A donor near a hard surface in a strong magnetic field

A unit charge sits at the origin, and the electron is kept to −1 < z by a hard wall, with no image forces. In effective atomic units the nonrelativistic electron has H = ½(p + A)² − 10 − 1/r, with A = 10(−y, x, 0), so B = 20, and the lowest Landau level is at 0. In the 3D continuum, enclose E, the lowest level with L_z = 0.

Bounds, including those on constants and percentages, are rounded outwards (lower ones down, upper ones up), as are the least and greatest depths. Gaps and percentages come from the printed numbers.

The Landau level n costs 20n. Let Vₙ(z) be the attraction's element between levels 0 and n. A unit charge at the origin has V₀ = √10·g, with ζ = √10·|z| and g = √π exp(ζ²) erfc ζ. That peaks at √(10π) ≤ 5.61, where (Vₙ/V₀)² = 1/4, 9/64 and 25/256 for n = 1, 2, 3, and falls as 1/|z| − 0.05/|z|³. On n ≥ 1, a computed matrix norm gives 1/r ≤ 1.61n√B, so the attraction uses at most 1.61/√20 ≤ 0.37 of those levels' cost. Completing the square on them puts E between the lowest levels of the 1D wells V₀ and
  W = V₀ + Y/0.63,  Y = Σ Vₙχₙ over all n ≥ 1.
Freezing z gives χₙ = Vₙ/(20n), and Schur's test allows the smoothed χₙ = (20n + ½p_z²)⁻¹Vₙ, taken on the whole line. The table's Y is summed from unrounded Vₙ.
z | axial attraction | V₀ | V₁ | V₂ | frozen Y | smoothed Y
0 | ∞ | 5.60 | 2.80 | 2.1 | 0.69 | 0.35
0.075 | 13.3 | 4.37 | 1.68 | 1.1 | 0.19 | 0.15
0.15 | 6.67 | 3.53 | 1.06 | 0.56 | 0.067 | 0.069
0.3 | 3.33 | 2.48 | 0.469 | 0.18 | 0.012 | 0.017
0.6 | 1.67 | 1.50 | 0.132 | 0.027 | 8.8e-4 | 0.0014
1.5 | 0.667 | 0.653 | 0.0131 | 7.4e-4 | 8.6e-6 | 1.0e-5
6 | 0.167 | 0.166 | 2.30e-4 | 9.4e-7 | 2.6e-9 | 2.7e-9

The nodes of u″ = −q²u, q² = 2(depth + ε), count the levels below ε. Take ε = −2.51 with the frozen W's greatest depth in each step, and ε = −1.63 with V₀'s least. Start from u(−1) = 0, and carry q and u′/u unrounded.
z | greatest | q | final u′/u | least | q | final u′/u
−1 to −0.5 | 1.74 | 1.24i | 2.25 | 0.956 | 1.16i | 2.22
−0.5 to −0.32 | 2.4 | 0.469i | 1.63 | 1.72 | 0.424 | 1.56
−0.32 to −0.22 | 3.01 | 1.00 | 1.32 | 2.37 | 1.22 | 1.22
−0.22 to −0.14 | 3.75 | 1.57 | 1.01 | 2.95 | 1.62 | 0.919
−0.14 to −0.08 | 4.59 | 2.04 | 0.715 | 3.62 | 1.99 | 0.643
−0.08 to −0.03 | 5.69 | 2.52 | 0.381 | 4.3 | 2.31 | 0.363
−0.03 to 0.02 | 6.71 | 2.90 | −0.0409 | 5.05 | 2.62 | 0.0190
0.02 to 0.07 | 5.99 | 2.64 | −0.392 | 4.43 | 2.37 | −0.262
0.07 to 0.12 | 4.78 | 2.13 | −0.632 | 3.82 | 2.09 | −0.488
0.12 to 0.19 | 3.99 | 1.72 | −0.879 | 3.17 | 1.75 | −0.730
0.19 to 0.28 | 3.25 | 1.22 | −1.10 | 2.58 | 1.38 | −0.966
0.28 to 0.39 | 2.62 | 0.469 | −1.28 | 2.07 | 0.938 | −1.19
0.39 to 0.5 | 2.09 | 0.917i | −1.38 | 1.72 | 0.424 | −1.39
0.5 to 0.8 | 1.74 | 1.24i | −1.56 | 1.16 | 0.970i | −1.88
Beyond 0.8 the depths 1.18 and 0 add a node if u′/u < −1.63 and −1.81. With 0 and 1 nodes, −2.51 ≤ E ≤ −1.63.

With fine steps, and χ₁ to χ_N smoothed and used in the trial f(z)(|0⟩ + Σχₙ|n⟩):
N | lower | upper | gap/binding | seconds
0 | −2.14 | −1.99 | 7.3% | 0.2
1 | −2.108 | −2.032 | 3.7% | 0.2
3 | −2.101 | −2.044 | 2.8% | 0.2
10 | −2.098 | −2.049 | 2.4% | 0.2
40 | −2.097 | −2.050 | 2.3% | 0.2
Relative gaps use the electron's binding energy at the best upper bound, 2.05. The adiabatic approximation, which keeps V₀ alone, has its level between −1.992 and −1.991. So the fine steps account for a gap of at most 0.049%, and that approximation misses between 2.8% and 5.2% of the binding.

The adiabatic state has ⟨V₀⟩ ≈ 2.87, ⟨z⟩ ≈ 0.13 and √⟨z²⟩ ≈ 0.448 (uncertified), and rms distance from the axis √(2/20) ≈ 0.316.

Varying the wall's z:
wall's z | lower | upper
1 | −0.178805 | −0.178782
0 | −0.4143 | −0.4129
−0.2 | −0.6693 | −0.6598
−0.5 | −1.445 | −1.406
−1 | −2.097 | −2.050
−2 | −2.244 | −2.199